Random isotopes in a harmonic face-centred cubic lattice: the zero-point energy

Atoms of mass 1 on an infinite face-centred cubic lattice move in three dimensions. A spring along the unit vector d costs ½K(d·(x_i − x_j))², with K = 1 to first neighbours (6 springs per atom). Independently, with probability 1/4, each atom has its mass multiplied by 3.
Bound the quantum ground-state energy per atom, e, with ħ = 1.

Bounds and ranges, including those in percent, are rounded outwards (lower ends down, upper ends up). Gaps and other percentages come from the printed bounds.

Let ξ = 1 or 1/3 be the factor on an atom's inverse mass, so that ξ_k = ⟨ξᵏ⟩ = 5/6, 7/9, 41/54, 61/81, 365/486. With D the force-constant matrix in mass-weighted coordinates, e = ½ tr √D per atom. This is 2.89205 to 2.89263 if every ξ = 1, and 1.66972 to 1.67006 if every ξ = 1/3. It is jointly concave in the ξ's and, as a trace norm, jointly convex in their square roots. By Jensen's inequality, the uniform crystal with ξ = 5/6 gives e ≤ 2.6406, and that with ξ = 0.7998 ≤ ⟨√ξ⟩² gives e ≥ 2.5864. The latter is also the energy of two pure domains, up to rounding.

At most μ₀ = 3 modes per atom can have ω > 0. The moments μ_k = tr Dᵏ per atom are sums over closed walks on the atoms. Staying has the matrix weight Σ K ddᵀ/m, and stepping along a spring −K ddᵀ/m. Using one atom j times brings a factor ξ_j:
μ₁ = 12ξ₁ = 10
μ₂ = 48ξ₂ + 12ξ₁² = 137/3
μ₃ = 192ξ₃ + 144ξ₁ξ₂ + 6ξ₁³ = 2911/12
μ₄ = 768ξ₄ + 768ξ₁ξ₃ + 396ξ₂² + 168ξ₁²ξ₂ + 9ξ₁⁴ = 604339/432
μ₅ = 3072ξ₅ + 3840ξ₁ξ₄ + 4080ξ₂ξ₃ + 1200ξ₁²ξ₃ + 1230ξ₁ξ₂² + 240ξ₁³ξ₂ − 15ξ₁⁵ = 21983255/2592

Now 2e sums ω over the modes, and μ_k sums ω²ᵏ. By Hölder's inequality, e ≤ ½√(μ₀μ₁) ≤ 2.7387 and e ≥ ½√(μ₁³/μ₂) ≥ 2.3397. Polynomials that are nonnegative for ω ≥ 0 and have no odd power beyond ω, summed over the modes, do better:
(ω − 1.5)²(ω − 2.5)²(ω² + 8ω + 19.75) = ω⁶ − 20.75ω⁴ + 238.1875ω² − 480ω + 277.734375 ≥ 0, so 960e ≤ 277.734375μ₀ + 238.1875μ₁ − 20.75μ₂ + μ₃, or e ≤ 2.6147.
ω(ω − 1.5)²(ω − 2.5)²(316ω³ + 2528ω² + 7201ω + 7680) = 316ω⁸ − 5597ω⁶ + 36387.25ω⁴ − 129135.9375ω² + 108000ω ≥ 0, so 216000e ≥ 129135.9375μ₁ − 36387.25μ₂ + 5597μ₃ − 316μ₄, or e ≥ 2.5247.

Such polynomials with n double roots need the moments up to μ_2n, and the best roots are Gauss nodes. The moments are exact, from an expansion in the fluctuations of ξ with the listed number of terms.
n | μ_2n/μ_(2n−1) | terms | e ≥ | e ≤ | gap/upper bound | seconds from n − 1 to n
2 | 5.77 | 3756 | 2.525 | 2.610 | 3.3% | 0.009
3 | 6.27 | 48852 | 2.5681 | 2.5944 | 1.0% | 0.09
4 | 6.53 | 590484 | 2.5812 | 2.5914 | 0.39% | 2
The moments haven't caught up with the lower bound from uniform crystals, and 2.5864 ≤ e ≤ 2.5914.

The random mixture lies at most 0.20% above two pure domains. At other probabilities, with n = 3 or the domains for the lower bound:
probability | μ₁ | μ₂ | e ≥ | e ≤ | excess over domains
0.1 | 11.2 | 4064/75 | 2.7698 (domains) | 2.7757 | at most 0.22%
0.5 | 8 | 32 | 2.2808 (domains) | 2.2905 | at most 0.43%
0.75 | 6 | 19 | 1.9753 (domains) | 1.9843 | at most 0.46%
0.9 | 4.8 | 11.52 | 1.7919 (domains) | 1.7984 | at most 0.36%